Anticommutation bounds for the XY model on a pentagonal prism

With Pauli matrices X, Y, Z on 10 sites, H is the sum of
4XᵢXⱼ + YᵢYⱼ on i–j = 1–2, 1–5, 1–6, 2–3, 2–7, 3–4, 3–8, 4–5, 4–9, 5–10, 6–7, 6–10, 7–8, 8–9, 9–10
Bound its lowest eigenvalue E₀.

Bounds, including those on the stars' eigenvalues, are rounded outwards (lower ones down, upper ones up). Percentages come from the printed bounds.

The 30 terms alone give E₀ ≥ −15×4 − 15×1 = −75. If strings P anticommute in pairs, (Σ cP)² = Σ c². Split H into such groups, and add up their minima:
  4X₁X₂ + Y₂Y₇ ≥ −√17
  Y₁Y₂ + 4X₂X₃ ≥ −√17
  4X₁X₅ + Y₅Y₁₀ ≥ −√17
  Y₁Y₅ + 4X₁X₆ ≥ −√17
  Y₁Y₆ + 4X₆X₁₀ ≥ −√17
  Y₂Y₃ + 4X₃X₈ ≥ −√17
  4X₂X₇ + Y₇Y₈ ≥ −√17
  4X₃X₄ + Y₄Y₉ ≥ −√17
  Y₃Y₄ + 4X₄X₅ ≥ −√17
  Y₃Y₈ + 4X₈X₉ ≥ −√17
  Y₄Y₅ + 4X₄X₉ ≥ −√17
  4X₅X₁₀ + Y₉Y₁₀ ≥ −√17
  4X₆X₇ + Y₆Y₁₀ ≥ −√17
  Y₆Y₇ + 4X₇X₈ ≥ −√17
  Y₈Y₉ + 4X₉X₁₀ ≥ −√17
So E₀ ≥ −15×√17 ≥ −61.847.

Or split H into stars, each with half of each of one site's bonds. Their lowest eigenvalues are at least −6.106 for {1…10}, so E₀ ≥ −61.06.

From above, take a stabilizer state with X₁X₆ = Y₁Y₆ = X₂X₃ = X₂X₇ = X₃X₄ = X₃X₈ = X₄X₅ = X₄X₉ = X₅X₁₀ = −1. Then X₇X₈ = X₂X₃·X₂X₇·X₃X₈ = −1, X₈X₉ = X₃X₄·X₃X₈·X₄X₉ = −1 and X₉X₁₀ = X₄X₅·X₄X₉·X₅X₁₀ = −1. The other 18 terms average 0, as each anticommutes with one of these (X₁X₂ with Y₁Y₆, Y₁Y₂ with X₁X₆, X₁X₅ with Y₁Y₆, Y₁Y₅ with X₁X₆, Y₂Y₃ with X₂X₇, Y₂Y₇ with X₂X₃, Y₃Y₄ with X₂X₃, Y₃Y₈ with X₂X₃, …). So E₀ ≤ −11×4 − 1 = −45.

Diagonalization certifies −46.85253 ≤ E₀ ≤ −46.85252. Relative to that upper bound, the groups are 32% off, the stars 30% and the stabilizer state 4.0%. A moment bound minimizes ⟨H⟩ requiring only ⟨O†O⟩ ≥ 0, for O in the span of 1 and:
  the 30 single Paulis (15 moments after symmetry): E₀ ≥ −65.451, 40% off
  the 30 terms, knowing only which anticommute (Lovász): E₀ ≥ −61.847, 32% off
  the terms, with their true products (34 moments): E₀ ≥ −61.847, 32% off
  + all strings on a site or bond (120 moments, 0.1 s): E₀ ≥ −53.036, 13% off
  + products of touching terms (235 moments, 0.8 s): E₀ ≥ −46.873, 0.044% off
  + products of any two terms (655 moments, 28 s): E₀ ≥ −46.8526, <0.001% off

Uncertified means of each type of term:
term | Lovász | last relaxation | a ground state
XX | −0.970 | −0.719 | −0.719
YY | −0.243 | −0.248 | −0.248